Casimir inequalities for the spin-½ Heisenberg J₁–J₂–J₃ chain

Each site n ∈ ℤ has a spin Sₙ of length ½ (ħ = 1), and

H = Σₙ [2 Sₙ·Sₙ₊₁ + Sₙ·Sₙ₊₂ + 4 Sₙ·Sₙ₊₃].

Bound the ground-state energy per site, e, in exact rationals by adding angular momenta.

Bounds and percentage ranges are rounded outwards (lower ends down, upper ends up), but a fraction's decimal after ≈ is rounded to the nearest. The gap and percentages come from the printed bounds.

Averaged over n, let x = ⟨Sₙ·Sₙ₊₁⟩, y = ⟨Sₙ·Sₙ₊₂⟩ and z = ⟨Sₙ·Sₙ₊₃⟩, so that e = 2x + y + 4z. A block here is two groups of spins, with one coupling inside each and one between them. The pairs in a group of total length A add up to [A(A + 1) − Σs(s + 1)]/2, and groups of lengths A ≥ B have a scalar product in [−B(A + 1), AB]. A block's lowest level is a linear inequality on the means, and a linear program combines these.

Single bonds give x ≥ −3/4, y ≥ −3/4 and z ≥ −3/4, so e ≥ −3/2 − 3/4 − 3 = −21/4 = −5.25.

Blocks of three spins:
- S₂·(S₁ + S₃) ≥ −½×(1 + 1), so x ≥ −1/2 (the last optimum had −3/4).
- (S₁ + S₂ + S₄)² ≥ 3/4 (spin ½ or more) puts its three pairs' sum at or above (3/4 − 3×3/4)/2, so x + y + z ≥ −3/4 (was −9/4).
- S₄·(S₁ + S₇) ≥ −½×(1 + 1), so z ≥ −1/2 (was −3/4).
Then e = x + (x + y + z) + 3z ≥ −1/2 − 3/4 − 3/2 = −11/4 = −2.75. An optimal point is x = −1/2, y = 1/4, z = −1/2.

Blocks of four spins:
- S₄·(S₁ + S₃ + S₇) ≥ −½×(3/2 + 1), so x + 2z ≥ −5/4 (was −3/2).
Then e = (x + y + z) + (x + 2z) + z ≥ −3/4 − 5/4 − 1/2 = −5/2 = −2.5. An optimal point is x = −1/4, y = 0, z = −1/2.

Blocks of five spins:
- With S₂ + S₃ + S₄ of length ½ or 3/2, (S₁ + S₅)·(S₂ + S₃ + S₄) + S₂·S₃ + S₂·S₄ + S₃·S₄ is at least −1 − 3/4 = −7/4 or −5/2 + 3/4 = −7/4, so 4x + 3y + 2z ≥ −7/4 (was −2).
Then e = (1/3)(4x + 3y + 2z) + (2/3)(x + 2z) + 2z ≥ −7/12 − 5/6 − 1 = −29/12 ≈ −2.4167. An optimal point is x = −1/4, y = 1/12, z = −1/2. Such blocks of six gain nothing in x, y and z alone.

Bring in the uncoupled p = ⟨Sₙ·Sₙ₊₄⟩ and q = ⟨Sₙ·Sₙ₊₆⟩, which must cancel in the end:
- With S₁ + S₃ + S₇ of length ½ or 3/2, 3 S₄·(S₁ + S₃ + S₇) + S₁·S₃ + S₁·S₇ + S₃·S₇ is at least −9/4 − 3/4 = −3 or −15/4 + 3/4 = −3, so 3x + y + 6z + p + q ≥ −3.
- With S₁ + S₃ of length 0 or 1, −2 S₇·(S₁ + S₃) + S₁·S₃ is at least 0 − 3/4 = −3/4 or −1 + 1/4 = −3/4, so y − 2p − 2q ≥ −3/4.
Then e = (2/3)(3x + y + 6z + p + q) + (1/3)(y − 2p − 2q) ≥ −2 − 1/4 = −9/4 = −2.25. An optimal point is x = −1/12, y = −1/12, z = −1/2, p = 1/12, q = 1/4.

All two-group blocks of up to six among seven consecutive spins, with 6 unknowns, stay at −9/4. The uncoupled p and q were picked with hindsight, by trying subsets of the means in this program's certificate.

From above, take products of blocks in which two groups at full length are coupled to their least total spin. The projection theorem gives the moments, and a bond between blocks has their product. Periods of 1, 2, 3, 4 and 6 sites were searched.
- Single spins, repeated every two sites: point S₁ up and S₂ down. Then x = −1/4, y = 1/4 and z = −1/4, so e ≤ −5/4 = −1.25.
- Pairs, repeated every two sites: couple S₁ with S₄ to a singlet, so that ⟨S₁·S₄⟩ = −3/4. Then x = 0, y = 0 and z = (−3/4 + 0)/2 = −3/8, so e ≤ −3/2 = −1.5.
- Up to four spins: nothing lower was found.

Numerically, weighted clusters of 13 spins certify e ≥ −2.012 (13 s), and a matrix-product state of bond dimension 32 certifies e ≤ −1.924 (0.6 s). The gap between the rational bounds −9/4 and −3/2 is 0.750, about 39% of |e| ≈ 1.924. By the numerical bounds, the rational lower bound's own error is 31 to 44% of that gap.

The matrix-product state has x = −0.228, y = 0.169, z = −0.409, p = 0.167 and q = 0.177 (uncertified). Its excess over −9/4, which includes its own error, is the sum of each inequality's slack times its multiplier:

inequality | slack | multiplier | product
3x + y + 6z + p + q ≥ −3 | 0.375 | 2/3 | 0.250
y − 2p − 2q ≥ −3/4 | 0.231 | 1/3 | 0.077

These products, from the rounded means, add up to 0.327.

With coupling J on the z bonds, e = 2x + y + Jz. Keep to coupled pairs. Other blocks then matter too:
- (S₁ + S₂ + S₃)² ≥ 3/4 (spin ½ or more) puts its three pairs' sum at or above (3/4 − 3×3/4)/2, so 2x + y ≥ −3/4.
- S₄·(S₁ + S₃ + S₅ + S₇) ≥ −½×(2 + 1), so x + z ≥ −3/4.
- S₂·(S₁ + S₃ + S₅) ≥ −½×(3/2 + 1), so 2x + z ≥ −5/4.

J | optimal x, y, z | e ≥
0 to 4/3 | −1/2, 1/4, −1/4 | −3/4 − (1/4)J
4/3 to 8 | −1/4, 1/12, −1/2 | −5/12 − (1/2)J